Temple's inequality for a quadratic-plus-quartic potential in three dimensions

(a) A particle in three dimensions has H = −∇² + V with V = 2r⁴ + 4r² (ħ²/2m = 1). E₀ is its lowest energy with angular momentum ℓ = 1. Enclose E₀ from the mean and variance of H in simple states, with a proved bound on the next level.
(b) As in (a), with V = 9r⁴ + 4r².

Bounds are rounded outwards (lower ones down, upper ones up). Gaps and percentages come from the rounded numbers as printed.

(a) Writing ψ = rYf(r), with Y a spherical harmonic, makes f a radial function in 5 dimensions, with ∇²f = f″ + 4f′/r and weight r⁴.

Let E₁ be the next level in this sector. The harmonic potential V₀ = 9r² has levels eₙ = 3(4n + 5). Since
  V − V₀ + 25/8 = 2r⁴ − 5r² + 25/8 = 2(r² − 5/4)² ≥ 0
min–max gives E₁ ≥ 27 − 25/8 = 191/8.

If E₁ ≥ ρ, then (H − E₀)(H − ρ) ≥ 0, so a state of mean energy η < ρ and variance σ² gives Temple's bounds η − σ²/(ρ − η) ≤ E₀ ≤ η. Take ρ = 191/8.

For f = φ = e^(−3r²/2), (H − 15)f = (2r⁴ − 5r²)φ. Averaging over the normalized φ², ⟨rⁿ⁺²⟩/⟨rⁿ⟩ = (n + 5)/6, so ⟨r²⟩ = 5/6, ⟨r⁴⟩ = 35/36, ⟨r⁶⟩ = 35/24 and ⟨r⁸⟩ = 385/144. Then
  (f, (H − 15)f) = ⟨2r⁴ − 5r²⟩ = 35/18 − 25/6 = −20/9
  ‖(H − 15)f‖² = ⟨4r⁸ − 20r⁶ + 25r⁴⟩ = 385/36 − 175/6 + 875/36 = 35/6
so η = 15 − 20/9 = 115/9 and σ² = 35/6 − (20/9)² = 145/162. Thus E₀ ≥ 115/9 − (145/162)/(191/8 − 115/9) = 10145/799 > 12.697.

So 12.697 ≤ E₀ ≤ 12.778, a gap of 0.64% of the height above the bottom of the well. Numerically (uncertified) E₀ ≈ 12.7433. On the same scale the lower bound misses it by 0.36%, and the upper by 0.27%. With the numerical E₁ ≈ 25.78 for ρ, this state would give about 12.7089 (uncertified).

(b) The harmonic potential V₀ = 25r² has levels eₙ = 5(4n + 5). Since
  V − V₀ + 49/4 = 9r⁴ − 21r² + 49/4 = 9(r² − 7/6)² ≥ 0
min–max gives E₁ ≥ 45 − 49/4 = 131/4.

Take ρ = 131/4.

For f = φ = e^(−9r²/4), (H − 45/2)f = (9r⁴ − 65r²/4)φ. Averaging over the normalized φ², ⟨rⁿ⁺²⟩/⟨rⁿ⟩ = (n + 5)/9, so ⟨r²⟩ = 5/9, ⟨r⁴⟩ = 35/81, ⟨r⁶⟩ = 35/81 and ⟨r⁸⟩ = 385/729. Then
  (f, (H − 45/2)f) = ⟨9r⁴ − 65r²/4⟩ = 35/9 − 325/36 = −185/36
  ‖(H − 45/2)f‖² = ⟨81r⁸ − 585r⁶/2 + 4225r⁴/16⟩ = 385/9 − 2275/18 + 147875/1296 = 39515/1296
so η = 45/2 − 185/36 = 625/36 and σ² = 39515/1296 − (185/36)² = 2645/648. Thus E₀ ≥ 625/36 − (2645/648)/(131/4 − 625/36) = 42620/2493 > 17.095.

So 17.095 ≤ E₀ ≤ 17.362, a gap of 1.5% of the height above the bottom of the well. Numerically (uncertified) E₀ ≈ 17.2404. On the same scale the lower bound misses it by 0.84%, and the upper by 0.71%. With the numerical E₁ ≈ 36.87 for ρ, this state would give about 17.1519 (uncertified).